A lower bound from overlapping impurity models for an acyclic C₁₄H₁₆ dianion in the Hubbard model

The neutral parent is C₁₄H₁₆, with the SMILES [CH2]C(C=C)=CC(=C)C([CH2])=CC(=C)C=C. Its 14 carbons, numbered in that order, have one π orbital each, and the 13 bonds are 1–2–3–4, 5–6–7, 8–9, 10–11–12, 13–14, 2–5, 6–8, 8–10 and 11–13. The Hamiltonian is H = −t Σ hᵢⱼ + U Σ nᵢ↑nᵢ↓, where hᵢⱼ = Σσ (c†ᵢσ cⱼσ + h.c.) hops along a bond. Here t = 1 and U = 2, so energies are in units of t.

We bound E₀, the lowest energy of this finite lattice model with 16 π electrons, by writing H as small impurity models plus free electrons.

Bounds are rounded outwards (lower ones down, upper ones up). Gaps and their percentages come from the printed numbers.

The Hückel levels are ±2.199, ±1.912, ±1.618, ±1, ±0.714, ±0.618 and 0 (twice), so 16 free electrons close a shell below a gap of 0.618. The best determinant found, which breaks spin symmetry with |n↑ − n↓| up to 0.53, gives −6.918 and a matrix-product state of bond dimension 320 gives E₀ ≤ −7.923. The difference, 1.005, serves as the correlation energy.

Let P be the spin-summed density matrix of free electrons at a temperature τ. For τ = 0.1, the best of seven tried for single atoms, the chemical potential is 0.33 and the occupations, each rounded from its full value, are over 1.99 (×6), 1.93 (×2), 0.10, 0.04 and under 0.01 (×4). In P, atom i is tied to just one other orbital, its bath fᵢ ∝ Σ Pᵢⱼcⱼ over j ≠ i. Since 2n↑n↓ = (n − 1)² + (n − 1), we take from H, for each atom, the two-orbital piece (nᵢ − 1)² − vΣσ(c†ᵢσfᵢσ + h.c.) + a(nᵢ − 1) + b(Σσ f†ᵢσfᵢσ − 1), with fᵢ normalized. What remains has no interaction, and the lowest energies of all the parts add up to a lower bound, although the fᵢ overlap. A piece's lowest energy is taken over all electron numbers. Below, fᵢ is row i of 100P, rounded and without its smallest entries, for the first of the equivalent atoms; v, a and b are tuned; and the slack is the piece's mean in the symmetry-averaged trial state less its bound.

atoms | fᵢ ∝ | v | a | b | energy ≥ | slack
1, 12 | 71c₂ − 31c₄ − 31c₅ + 29c₇ − 17c₆ + 8c₉ + 5c₁₀ − 3c₁₂ | 0.15 | −0.61 | −0.06 | −0.1079 | 0.074
2, 11 | 71c₁ + 54c₅ + 40c₃ − 17c₇ − 5c₈ | 0.63 | −0.84 | −0.49 | −0.8766 | 0.043
3, 13 | 90c₄ + 40c₂ − 6c₆ | 0.53 | −0.72 | −0.4 | −0.6898 | 0.042
4, 14 | 90c₃ − 31c₁ − 19c₅ + 11c₇ | 0.28 | −0.56 | −0.16 | −0.2733 | 0.050
5, 10 | 55c₆ + 54c₂ − 31c₁ − 31c₇ − 19c₄ − 14c₉ − 10c₁₀ + 5c₁₂ | 0.33 | −0.38 | 0.29 | −0.4025 | 0.066
6, 8 | 72c₇ + 55c₅ + 36c₈ − 17c₁ − 6c₃ − 5c₁₁ | 0.67 | −0.89 | −0.52 | −0.9535 | 0.039
7, 9 | 72c₆ − 31c₅ + 29c₁ − 22c₉ − 17c₂ − 14c₁₀ + 11c₄ + 8c₁₂ | 0.18 | −0.6 | −0.03 | −0.1496 | 0.064

The 14 pieces add up to at least −6.9064. H's one-body matrix less theirs has eigenvalues e = −0.2584, −0.0556, 0.5209, 0.5868, 0.7582, 0.7915, 0.7933, 0.7970, 0.7980, 0.8016, 0.8193, 1.7191, 1.8436 and 2.0247, and the remainder is Σ e(n − 1) over those orbitals, plus (U/2)(16 − 14) = 2. With 16 electrons Σ e(n − 1) is at least −4.073, so E₀ ≥ 2 − 4.073 − 6.9064 = −8.9794. The 14 pieces' slacks add up to 0.756, which is 72% of the 1.0564 between this and the upper bound. The pieces take so much hopping that the gap at the Fermi level shrinks from 0.618 to almost nothing in the remainder.

With P unrounded, τ sets how far the baths reach. A piece can also be a bond with its baths (orthogonalized to it and each other), any one-body terms and tuned shares of U. Each bound is found and verified in about 0.1 s for atoms and 0.6 s for bonds, and gaps are shares of the correlation energy.

τ | neighbours' share of Σ Pᵢⱼ², i ≠ j | E₀ ≥ from 14 atoms | gap | E₀ ≥ from 13 bonds | gap
0.1 | 83% | −8.954 | 103% | −8.252 | 33%
0.2 | 89% | −8.971 | 104% | −8.273 | 35%
0.3 | 92% | −8.996 | 107% | −8.283 | 36%
0.5 | 96% | −9.060 | 113% | −8.284 | 36%
0.7 | 98% | −9.147 | 122% | −8.294 | 37%
1 | 99% | −9.254 | 132% | −8.323 | 40%
2 | 99.8% | −9.383 | 145% | −8.396 | 47%

At τ = 0.1, the 16 connected triples with their baths (up to six orbitals, 24 s) give E₀ ≥ −8.038, a gap of 11%. Without baths, the bounds and gaps are −12.122 (418%) for atoms, −10.156 (222%) for bonds, −9.148 (122%) for triples and −8.391 (47%) for connected sets of four. At best, −8.038 ≤ E₀ ≤ −7.923. At other U, the best of those temperatures give:

U | best determinant | E₀ ≤ | τ | E₀ ≥ from atoms | gap | τ | E₀ ≥ from bonds | gap
0.5 | −13.792 | −13.862 | 0.1 | −13.947 | 121% | 0.1 | −13.888 | 37%
1 | −11.471 | −11.750 | 0.1 | −12.051 | 108% | 0.1 | −11.840 | 32%
4 | 0.360 | −1.504 | 1 | −3.652 | 115% | 1 | −2.252 | 40%
8 | 10.755 | 8.757 | 2 | 5.583 | 159% | 2 | 7.591 | 58%